Weighted clusters for the spin-1/2 XXZ model on a bond-depleted body-centred cubic lattice, J = (0.4, 1), Δ = −0.5

Spins 1/2 sit on an infinite body-centred cubic lattice with 1/4 of its bonds removed. Its 3D cell has two sites (A, B), and B(0,0,1) is B shifted by (0,0,1) cells. Each cell's six bonds form two symmetry classes:
class 1, J₁ = 0.4: A–B, A–B(0,0,1), A–B(−1,−1,0), A–B(−1,−1,1) (making sheets)
class 2, J₂ = 1: A–A(1,0,0), A–A(0,1,0) (making sheets)
H = Σ J (SˣᵢSˣⱼ + SʸᵢSʸⱼ + Δ SᶻᵢSᶻⱼ) counts each bond once, with Δ = −0.5 and ħ = 1. Bound the ground-state energy per site, e.

Bounds are rounded outwards (lower ones down, upper ones up), and a tiny safety margin can shift even round values. Unless stated otherwise, gaps and percentages come from the printed numbers.

Let t₁, t₂ be the means of ⟨SˣSˣ + SʸSʸ⟩ over each class and z₁, z₂ those of ⟨SᶻSᶻ⟩ over each class. Then e = 0.8 t₁ + t₂ − 0.4 z₁ − 0.5 z₂. One bond splits by its total Sᶻ, with levels −0.15, 0.25, −0.05 in class 1; −0.375, 0.625, −0.125 in class 2. Term by term, e ≥ −2 × 0.15 − 0.375 = −0.6750.

Any state bounds e from above. These repeat a unit along the given cell vectors, perhaps with commuting or disjoint gates on top, so that interval arithmetic can evaluate them on the infinite lattice.
optimized unit | repeated by | e ≤
four unentangled spins | (1,1,0) (1,−1,0) (0,0,1) | −0.45 + 10⁻⁶
four spins with 12 commuting gates exp(−iθSᶻSᶻ), one a bond, in local axes | (1,1,0) (1,−1,0) (0,0,1) | −0.4549
one 16-site cluster | (2,2,0) (1,−1,1) (1,−1,−1) | −0.4531
one 16-site cluster joined by two 4-site gates | (2,2,0) (1,−1,1) (1,−1,−1) | −0.4544

For Anderson's cluster bound, spread one cell's total couplings, 1.6 for t₁, 2 for t₂, −0.8 for z₁ and −1 for z₂, over the matching terms in a cluster, to make an operator W. Averaged over its symmetry copies, ⟨W⟩ = 2e in the ground state, so e ≥ λ/2 for its lowest eigenvalue λ. The weights can be tuned, and other terms added with weights that cancel over equivalent places, since neither changes that average. These are six of 50 clusters tried with tuned weights, each the best trade-off of bound and simplicity in its size range, except V, picked as a weaker contrast:
I, a class-1 square with two of its 14 neighbours: A, B, A(1,1,0), B(0,0,1), A(1,0,0), A(0,1,0)
II, A with six of its eight neighbours and one further site: A, B(−1,−1,0), A(−1,0,0), A(0,−1,0), B(−1,−1,1), A(−1,−1,0), A(1,0,0), A(0,1,0)
III, A with its eight neighbours and one further site: A, B(−1,−1,0), A(−1,0,0), A(0,−1,0), B(−1,−1,1), A(−1,−1,0), B, B(0,0,1), A(1,0,0), A(0,1,0)
IV, A with its eight neighbours and two further sites: A, A(1,0,0), A(−1,0,0), A(0,1,0), A(0,−1,0), A(1,1,0), A(−1,−1,0), B, B(0,0,1), B(−1,−1,0), B(−1,−1,1)
V, a class-2 square with six of its 22 neighbours and two further sites: A, A(1,0,0), A(1,1,0), A(0,1,0), B, B(0,0,1), A(2,0,0), A(1,−1,0), A(−1,1,0), A(0,2,0), A(2,−1,0), A(−1,2,0)
VI, A with its eight neighbours and four further sites: A, B, B(0,0,1), B(−1,−1,0), B(−1,−1,1), A(1,1,0), A(−1,−1,0), A(0,0,1), A(0,0,−1), A(1,0,0), A(−1,0,0), A(0,1,0), A(0,−1,0)

The table has certified lower bounds on e, with the number of free weights in brackets. The gap is from a row's best bound to the best trial state's energy, relative to that energy's magnitude, 0.4549.
cluster | sites | bonds by class | equal weights | tuned weights | added pair terms | added four-site terms | gap | seconds
I | 6 | 4+4 | −0.4979 | none free | none free | none free | 9.5% | 0.2
II | 8 | 4+6 | −0.4854 | −0.4838 (6) | −0.4833 (10) | −0.4833 (42) | 6.2% | 0.9
III | 10 | 6+6 | −0.4785 | −0.4759 (8) | −0.4757 (18) | not run | 4.6% | 0.9
IV | 11 | 8+8 | −0.4770 | −0.4728 (4) | −0.4722 (6) | −0.4722 (27) | 3.8% | 2
V | 12 | 4+12 | −0.4894 | −0.4801 (4) | −0.4779 (14) | not run | 5.1% | 2
VI | 13 | 12+8 | −0.4765 | −0.4707 (6) | −0.4701 (8) | not run | 3.3% | 3
On VI, tuned weights close 27% of the gap from −0.4765 and added pair terms 2.8%. The 11 sites of IV beat the 12 of V by 0.0057.

Number the sites of IV from 1 to 11. Each row's terms share its weight evenly.
for | terms | equal weight | mean in a ground state of that W | tuned weight
t₁ | 1–8, 1–9, 1–10, 1–11 | 0.8 | −0.272 | 1.4
t₁ | 6–8, 6–9, 7–10, 7–11 | 0.8 | −0.289 | 0.2
t₂ | 1–2, 1–3, 1–4, 1–5 | 1 | −0.274 | 1.6
t₂ | 2–6, 3–7, 4–6, 5–7 | 1 | −0.295 | 0.4
z₁ | 1–8, 1–9, 1–10, 1–11 | −0.4 | −0.025 | −0.7
z₁ | 6–8, 6–9, 7–10, 7–11 | −0.4 | −0.042 | −0.1
z₂ | 1–2, 1–3, 1–4, 1–5 | −0.5 | −0.028 | −0.7
z₂ | 2–6, 3–7, 4–6, 5–7 | −0.5 | −0.048 | −0.3
Equal weights let t₂ be −0.295 on 2–6 but −0.274 on the equivalent 1–2. Tuning gives these two terms the weights 0.10 and 0.40, and both means become −0.278 in a mixture of the tuned W's lowest states. For total Sᶻ = 1/2, 3/2, 5/2, 7/2, 9/2, W's lowest levels are −0.9455, −0.9214, −0.8712, −0.7896, −0.6638, and no other sector goes below the least of them. With these rounded weights, interval Cholesky factorization proves W ≥ −0.9456, so e ≥ −0.4728.

That optimum still tells apart operators that the lattice makes equivalent. Added terms equalize the sets (a) and (b) in turn.
set | added terms | mean just before its turn | weight
(a) | SˣSˣ + SʸSʸ on 1–6, 1–7 | 0.259 | −0.526
(a) | SˣSˣ + SʸSʸ on 2–5, 3–4 | 0.271 | 0.526
(b) | Sᶻ₁Sᶻ₆, Sᶻ₁Sᶻ₇ | −0.013 | −0.45
(b) | Sᶻ₃Sᶻ₄, Sᶻ₂Sᶻ₅ | −0.012 | 0.45
The eight earlier weights are now 1.589, 0.011, 1.983, 0.017, −0.823, 0.023, −1.019, 0.019. With this rounding, W ≥ −0.9444, so e ≥ −0.4722, a gain of 0.0006. With unrounded weights, the two steps bring 49% and 51% of the gain.

The best lower bound is the table's entry for VI with added pair terms, whose certificate isn't printed. So −0.4701 ≤ e ≤ −0.4549, which is 0.0049 to 0.0201 below the unentangled state's −0.45. Quantum Monte Carlo on 1200 sites at temperature 1/40 gives an uncertified −0.4563 ± 0.0002, 91% of the way from the lower bound to the upper.
uncertified mean | optimum of cluster VI | best trial state | difference × coefficient in e
t₁ | −0.2707 | −0.2556 | 0.0121
t₂ | −0.2761 | −0.2603 | 0.0158
z₁ | −0.0219 | −0.0077 | −0.0057
z₂ | −0.0275 | −0.0134 | −0.0071
The last column adds up to 0.0151, which differs from cluster VI's gap of 0.0152 owing to rounding.

Retuning cluster IV, without added terms, at other values of Δ gives these bounds, beside its uncertified means:
Δ | e ≥ | t₁ | t₂ | z₁ | z₂
−1.1 | −0.4951 | 0.00 | 0.00 | 0.25 | 0.25
−0.9 | −0.4542 | −0.27 | −0.27 | −0.02 | −0.02
−0.7 | −0.4632 | −0.27 | −0.28 | −0.02 | −0.03
−0.3 | −0.4830 | −0.27 | −0.28 | −0.03 | −0.03
−0.1 | −0.4939 | −0.27 | −0.28 | −0.03 | −0.03
0.3 | −0.5172 | −0.27 | −0.28 | −0.03 | −0.04
Used as a trial state at another Δ, the original ground state has energy e + (0.8 z₁ + z₂)(Δ + 0.5), which can't be below that row's bound. Since e ≤ −0.4549, Δ = 0.3 gives 0.8 z₁ + z₂ ≥ (−0.5172 + 0.4549)/0.8 ≥ −0.078 and Δ = −0.9 gives 0.8 z₁ + z₂ ≤ (−0.4542 + 0.4549)/(−0.4) ≤ −0.001.